Certified correlations of a spin-½ Heisenberg strip with four sites, one pentagon and one hexagon per cell

Each cell n ∈ ℤ has spins aₙ, bₙ, cₙ and dₙ of length ½ (ħ = 1), and

H = Σₙ [aₙ·bₙ + aₙ·dₙ + bₙ·bₙ₊₁ + cₙ·aₙ₊₁ + cₙ·cₙ₊₁ + dₙ·cₙ₊₁].

Bound the mean of O = aₙ·cₙ, averaged over n, in every ground state, and then other correlations.

Bounds are rounded outwards (lower ones down, upper ones up). Widths come from the printed bounds.

The spectrum of O runs from −0.75 to 0.25. A matrix-product state of bond dimension χ = 48 has energy at most U = −1.9855 per cell. A ground state of H is a trial state for H + tΣₙO, so if that operator's energy is at least L(t), then t⟨O⟩ ≥ L(t) − U.

For t = 2, that operator is the sum of the translates of

K = a₂·b₂ + a₂·d₂ + b₁·b₂ + c₁·a₂ + c₁·c₂ + d₁·c₂ + 2 a₂·c₂.

The sectors of K begin at −2.931 for total spin ½, −2.468 for 3/2, −1.438 for 5/2 and 2 for 7/2. So ⟨O⟩ ≥ (−2.931 + 1.9855)/2 ≥ −0.473.

Averaged over translations, any state's density matrix on the consecutive sites b₁, c₁, d₁, a₂, b₂, c₂, d₂, a₃, b₃, c₃, d₃ (written b₁…d₃) has equal marginals on its first and last seven spins. Minimizing the energy over all such matrices, at round values of t picked with hindsight from the optimization below, gives:

t | L(t) | ⟨O⟩
−5 | −2.949 | ≤ 0.193
−2 | −2.317 | ≤ 0.166
−1 | −2.167 | ≤ 0.182
0.5 | −2.098 | ≥ −0.225
1 | −2.166 | ≥ −0.181
2 | −2.547 | ≥ −0.281

With t optimized for each side, and shown rounded, the interval closes as follows. Each row rests on separate certificates, which are not printed. At infinite t, H drops out, which leaves a bound on O alone, such as an end of its spectrum. Widths are fractions of the operator's spectral range.

best cluster tried of each length, by L(0) | L(0) | best t (lower, upper) | ⟨O⟩ | width | time
b₁…d₂ | −2.563 | 2.25, −∞ | −0.436 to 0.25 | 69% | 0.1 s
a₁…d₂ | −2.447 | 1.656, −14.2 | −0.414 to 0.245 | 66% | 0.2 s
b₁…b₃ | −2.261 | 1.68, −3.82 | −0.319 to 0.216 | 54% | 0.3 s
b₁…c₃ | −2.118 | 0.96, −2.3 | −0.200 to 0.185 | 39% | 0.6 s
b₁…d₃ | −2.092 | 0.87, −1.77 | −0.177 to 0.165 | 34% | 2 s

Without any U, b₁…d₃ allows −0.75 to 0.25; with U = −1.204 (χ = 1), −0.634 to 0.25; with U = −1.475 (χ = 2), −0.533 to 0.25; with U = −1.777 (χ = 4), −0.365 to 0.235; with U = −1.907 (χ = 8), −0.258 to 0.201.

The same method bounds other means. The last two columns, from the density matrix that gives L(0) and from the trial state, are uncertified.

operator | spectral range | proved on b₁…d₃ | width | at L(0) | trial state
aₙ·bₙ | 1 | −0.617 to 0.023 | 64% | −0.266 | −0.441
aₙ·dₙ | 1 | −0.659 to −0.130 | 53% | −0.426 | −0.389
bₙ·bₙ₊₁ | 1 | −0.501 to −0.129 | 37% | −0.404 | −0.284
cₙ·aₙ₊₁ | 1 | −0.576 to 0.031 | 61% | −0.367 | −0.183
cₙ·cₙ₊₁ | 1 | −0.464 to 0.038 | 50% | −0.172 | −0.248
bₙ·cₙ | 1 | −0.256 to 0.167 | 42% | −0.031 | 0.020
cₙ·dₙ | 1 | −0.146 to 0.194 | 34% | 0.051 | 0.090
dₙ·aₙ₊₁ | 1 | −0.180 to 0.179 | 36% | 0.015 | 0.047
aₙ·cₙ | 1 | −0.177 to 0.165 | 34% | 0.025 | −0.008

The signs of ⟨aₙ·bₙ⟩, ⟨cₙ·aₙ₊₁⟩, ⟨cₙ·cₙ₊₁⟩, ⟨bₙ·cₙ⟩, ⟨cₙ·dₙ⟩, ⟨dₙ·aₙ₊₁⟩ and ⟨aₙ·cₙ⟩ stay open.